The first heavy-hole miniband of a GaAs/AlGaAs superlattice with three layers in 5.5 nm

At zero in-plane momentum, a heavy hole's envelope u(z) has H = −(d/dz) p (d/dz) + V, with p = (38.1/m) meV nm² for a relative mass m. These model layers repeat without end:

layer | material | d (nm) | V (meV) | m
1 | Al0.2Ga0.8As | 0.5 | 100 | 0.37
2 | GaAs | 3.5 | 0 | 0.35
3 | Al0.1Ga0.9As | 1.5 | 50 | 0.36

Enclose miniband 1 for all Bloch vectors, in meV.

All bounds are rounded outwards (lower ones down, upper ones up). Widths, gaps and percentages come from the printed bounds.

A free (Neumann) cut lets u jump, so it can only lower the levels. A hard (Dirichlet) one forces u = 0, and can only raise them. Neither leaves any dependence on the Bloch vector. Cutting all three interfaces leaves boxes with levels V + p(jπ/d)², from j = 0 if free and j = 1 if hard. Here p ≈ 102.97, 108.9, 105.8 and pπ²/d² ≈ 4065, 87.7, 464. Rounded outwards, the free levels start 0, 50 and the hard ones 88, 351.

Each level is certified by a count. A layer's solution with end values u and w gives ⟨H − E⟩ = a(u² + w²) − 2buw, where q = √(|E − V|/p), a = pq cot qd and b = pq/sin qd (hyperbolic if E < V). Adding these forms gives an exact Schur complement, a cyclic matrix in which neighbouring interfaces couple by −b (the last by +b if u is antiperiodic). So the levels below E number Σ ⌊qd/π⌋, over layers with E > V, plus that matrix's negative pivots (Wittrick–Williams).

By Floquet theory the bottom of miniband 1 is the first periodic level. At E = 18.3, with p and q unrounded in the later columns:

layer | E − V | q | qd | a | b
1 | −81.7 | 0.8907 | 0.445 | 219.386 | 199.292
2 | 18.3 | 0.4100 | 1.435 | 6.097 | 45.047
3 | −31.7 | 0.5473 | 0.821 | 85.736 | 63.212

From the interface before layer 1, the diagonal is 305.122, 225.483, 91.833 and the corner entry −63.212. These rounded entries have pivots 305, 95.3, 0.54, of the same signs as the exact ones, so the count is 0 + 0 = 0 and the bottom is above 18.3.

The top of miniband 1 is the first antiperiodic level. At E = 39.3:

layer | E − V | q | qd | a | b
1 | −60.7 | 0.7678 | 0.384 | 215.96 | 200.97
2 | 39.3 | 0.6009 | 2.103 | −38.52 | 75.90
3 | −10.7 | 0.3180 | 0.477 | 75.83 | 67.95

From the interface before layer 1, the diagonal is 291.79, 177.44, 37.31 and the corner entry 67.95. These rounded entries have pivots 292, 39.0, −0.21, of the same signs as the exact ones, so the count is 0 + 1 = 1 and the top is below 39.3.

Bisecting on the same count gives the levels for each choice of cut:

cut at | bottom ≥ | top ≤ | excess over the last row's width | time
every interface | 0 | 88 | 321% | –
middle of layer 1 only | 15.9 | 42.1 | 25% | 47 ms on average
middle of layer 2 only | 18.2 | 73.1 | 163% | –
middle of layer 3 only | 17.3 | 40.6 | 11% | –
no cut | 18.38 | 39.28 | – | 26 ms

The free cut in layer 1 loses about 2.5 at the bottom. Adding γu² just after it and subtracting γu² just before it changes nothing in the uncut crystal, but makes the bound 17.72 at γ = 13, 18.38 at γ = 26 and 14.64 at γ = 53 meV nm. These γ are chosen from the uncut crystal's edge state, as about half, once and twice its p(du/dz)/u ≈ 26.4 there.

With no cut, the bottom is also at most 18.39 and the top at least 39.27, so the width lies in [20.88, 20.90]. Miniband 2 starts in [73.52, 73.53], so the gap above lies in [34.24, 34.26].